Bounds on the charge dispersion of a superconducting island with Josephson energy −5 cos φ − cos 2φ − 0.4 cos 6φ

A superconducting island has H = 4(n − g)² + V in units of its charging energy e²/2C, with V = −5 cos φ − cos 2φ − 0.4 cos 6φ. The phase φ has period 2π, and n = −i d/dφ counts Cooper pairs, with no cut-off. The offset charge is g. V has a local minimum of −6.40 at φ = 0; a local minimum of 3.60 at φ = π; local maxima of 4.25 at φ ≈ ±2.66. Bound the charge dispersion, Δ, which is the ground energy at g = ½ minus that at g = 0.

Bounds, including derived ones, are rounded outwards (lower ones down, upper ones up). The relative width of Δ's interval comes from the printed numbers.

Gauging g away makes ψ periodic at g = 0 and antiperiodic at g = ½. Let E₀ be the lowest periodic level, and E₊ and E₋ the lowest even and odd antiperiodic ones, so that Δ = min(E₊, E₋) − E₀. In z = cos φ, V = −12.8z⁶ + 19.2z⁴ − 9.2z² − 5z + 1.4. Each of these states has the sign of a known function G, so μₜ = ∫zᵗ Gψ dφ are moments of a positive measure (Handy and Bessis). Write (H − E)Gh = GR, with primes for d/dz. Then ∫GRψ = 0 for h = zᵗ is their recursion, and their Hankel minors are nonnegative.
For E₀, with G = 1 and μ₀ = 1:
  R = (4z² − 4)h″ + 4zh′ + (−12.8z⁶ + 19.2z⁴ − 9.2z² − 5z + 1.4 − E)h
  −12.8μₜ₊₆ + 19.2μₜ₊₄ − 9.2μₜ₊₂ − 5μₜ₊₁ + [0.2(20t² + 7) − E]μₜ − 4t(t − 1)μₜ₋₂ = 0
  μ₆ = (7 − 5E − 25μ₁ − 46μ₂ + 96μ₄)/64
  μ₇ = (27μ₁ − 5Eμ₁ − 25μ₂ − 46μ₃ + 96μ₅)/64
  μ₈ = (−59 − 15E − 75μ₁ + 36μ₂ − 10Eμ₂ − 50μ₃ + 196μ₄)/128
  μ₄μ₆ − μ₅² = (7μ₄ − 5Eμ₄ − 25μ₁μ₄ − 46μ₂μ₄ + 96μ₄² − 64μ₅²)/64 ≥ 0
For E₊, with G = cos(φ/2) and μ₀ = 1:
  R = (4z² − 4)h″ + (8z − 4)h′ + (−12.8z⁶ + 19.2z⁴ − 9.2z² − 5z + 2.4 − E)h
  −12.8μₜ₊₆ + 19.2μₜ₊₄ − 9.2μₜ₊₂ − 5μₜ₊₁ + [0.8(5t² + 5t + 3) − E]μₜ − 4tμₜ₋₁ − 4t(t − 1)μₜ₋₂ = 0
  μ₆ = (12 − 5E − 25μ₁ − 46μ₂ + 96μ₄)/64
  μ₇ = (−20 + 52μ₁ − 5Eμ₁ − 25μ₂ − 46μ₃ + 96μ₅)/64
  μ₈ = (−44 − 15E − 155μ₁ + 126μ₂ − 10Eμ₂ − 50μ₃ + 196μ₄)/128
  μ₄μ₆ − μ₅² = (12μ₄ − 5Eμ₄ − 25μ₁μ₄ − 46μ₂μ₄ + 96μ₄² − 64μ₅²)/64 ≥ 0
For E₋, with G = sin(φ/2) and μ₀ = 1:
  R = (4z² − 4)h″ + (8z + 4)h′ + (−12.8z⁶ + 19.2z⁴ − 9.2z² − 5z + 2.4 − E)h
  −12.8μₜ₊₆ + 19.2μₜ₊₄ − 9.2μₜ₊₂ − 5μₜ₊₁ + [0.8(5t² + 5t + 3) − E]μₜ + 4tμₜ₋₁ − 4t(t − 1)μₜ₋₂ = 0
  μ₆ = (12 − 5E − 25μ₁ − 46μ₂ + 96μ₄)/64
  μ₇ = (20 + 52μ₁ − 5Eμ₁ − 25μ₂ − 46μ₃ + 96μ₅)/64
  μ₈ = (−44 − 15E + 5μ₁ + 126μ₂ − 10Eμ₂ − 50μ₃ + 196μ₄)/128
  μ₄μ₆ − μ₅² = (12μ₄ − 5Eμ₄ − 25μ₁μ₄ − 46μ₂μ₄ + 96μ₄² − 64μ₅²)/64 ≥ 0

An h with R > 0 contradicts this, and so excludes E. For G = 1 and E = −2.413,
  h = z⁸ + 3z⁷ + 2.3z⁶ − 3.7z⁵ − 4.04z⁴ + 5.34z³ + 18.6z² + 41.01z + 39.19
  h′ = 8z⁷ + 21z⁶ + 13.8z⁵ − 18.5z⁴ − 16.16z³ + 16.02z² + 37.2z + 41.01
  h″ = 56z⁶ + 126z⁵ + 69z⁴ − 74z³ − 48.48z² + 32.04z + 37.2
  R = −12.8z¹⁴ − 38.4z¹³ − 10.24z¹² + 104.96z¹¹ + 86.672z¹⁰ − 171.992z⁹ − 91.995z⁸ + 199.579z⁷ + 27.1259z⁶ − 129.6441z⁵ + 4.66348z⁴ + 38.30942z³ − 3.1562z² − 3.69887z + 0.63147
R is positive for −1 < z < 1. As h > 0 too, the local energy E + R/h exceeds E, and E₀ > −2.413 (Barta).
For G = 1 and E = −2.403,
  h = −z⁸ − 3z⁷ − 2.3z⁶ + 3.65z⁵ + 4.07z⁴ − 5.3z³ − 18.64z² − 41.08z − 39.11
  h′ = −8z⁷ − 21z⁶ − 13.8z⁵ + 18.25z⁴ + 16.28z³ − 15.9z² − 37.28z − 41.08
  h″ = −56z⁶ − 126z⁵ − 69z⁴ + 73z³ + 48.84z² − 31.8z − 37.28
  R = 12.8z¹⁴ + 38.4z¹³ + 10.24z¹² − 104.32z¹¹ − 87.056z¹⁰ + 170.52z⁹ + 93.093z⁸ − 197.425z⁷ − 28.9209z⁶ + 122.55495z⁵ − 0.96579z⁴ − 31.8199z³ + 0.72408z² + 2.20276z + 0.38467
R is positive for −1 < z < 1, with minimum 0.0068 at z ≈ 0.960. Here h < 0, so the local energy E + R/h is below E, and E₀ < −2.403.
For G = cos(φ/2) and E = −2.3474,
  h = z⁸ + 3z⁷ + 4.7z⁶ − 2.8z⁵ − 8.1z⁴ + 3.52z³ + 19.62z² + 47.67z + 73.25
  h′ = 8z⁷ + 21z⁶ + 28.2z⁵ − 14z⁴ − 32.4z³ + 10.56z² + 39.24z + 47.67
  h″ = 56z⁶ + 126z⁵ + 141z⁴ − 56z³ − 97.2z² + 21.12z + 39.24
  R = −12.8z¹⁴ − 38.4z¹³ − 40.96z¹² + 93.44z¹¹ + 184.72z¹⁰ − 131.416z⁹ − 172.1486z⁸ + 113.9102z⁷ + 31.53678z⁶ − 42.71272z⁵ + 13.84206z⁴ + 2.606848z³ − 1.666012z² − 0.021442z + 0.10705
R is positive for −1 < z < 1, with minimum 0.025 at z ≈ 0.825. Also h > 0, so E₊ > −2.3474.
For G = cos(φ/2) and E = −2.3435,
  h = −z⁸ − 3z⁷ − 4.6z⁶ + 2.8z⁵ + 8z⁴ − 3.55z³ − 19.4z² − 47.36z − 72.64
  h′ = −8z⁷ − 21z⁶ − 27.6z⁵ + 14z⁴ + 32z³ − 10.65z² − 38.8z − 47.36
  h″ = −56z⁶ − 126z⁵ − 138z⁴ + 56z³ + 96z² − 21.3z − 38.8
  R = 12.8z¹⁴ + 38.4z¹³ + 39.68z¹² − 93.44z¹¹ − 181.52z¹⁰ + 131.8z⁹ + 166.4965z⁸ − 118.9425z⁷ − 16.9081z⁶ + 47.0298z⁵ − 24.51z⁴ − 6.527425z³ + 6.0641z² + 0.06784z + 0.07216
R is positive for −1 < z < 1, with minimum 0.028 at z ≈ 0.672. Here h < 0, so the local energy E + R/h is below E, and E₊ < −2.3435.
Together these prove 0.0556 < E₊ − E₀ < 0.0695. The table has the best bounds found as more moments are used, each with an exactly checked h. Diagonalization guides the search for E.

moments up to | E₀ | E₊ | E₋ | Δ | seconds
z⁶ | [−6.5, 4.3] | [−5.5, 5.3] | [−5.5, 5.3] | ≤ 11.8 | 0.07
z⁸ | [−3.2, −1.8] | [−2.82, −1.87] | [1.7, 3.4] | ≤ 1.33 | 0.07
z¹⁰ | [−2.82, −2.00] | [−2.73, −1.95] | [2.38, 3.16] | ≤ 0.87 | 0.09
z¹² | [−2.54, −2.27] | [−2.394, −2.28] | [2.66, 2.85] | ≤ 0.26 | 0.1
z¹⁶ | [−2.4084, −2.4071] | [−2.3461, −2.3450] | [2.7741, 2.7753] | [0.0610, 0.0634] | 0.2
z²⁰ | [−2.4077620, −2.4077573] | [−2.3455361, −2.3455345] | [2.7746933, 2.7746959] | [0.0622212, 0.0622275] | 0.3

The last interval for Δ has a width of 1.0×10⁻⁴ times its midpoint. At g = ½ the ground state is even about φ = 0 in this gauge, and the first excitation energy lies in [5.1202278, 5.1202320].

The same method gives Δ as the capacitance is scaled, with V and the unit of energy kept.

factor | Δ
0.5 | [0.4907457, 0.4907468]
1 | [0.0622212, 0.0622275]
2 | [0.00312554, 0.00312593]
3 | [0.00031036, 0.00031062]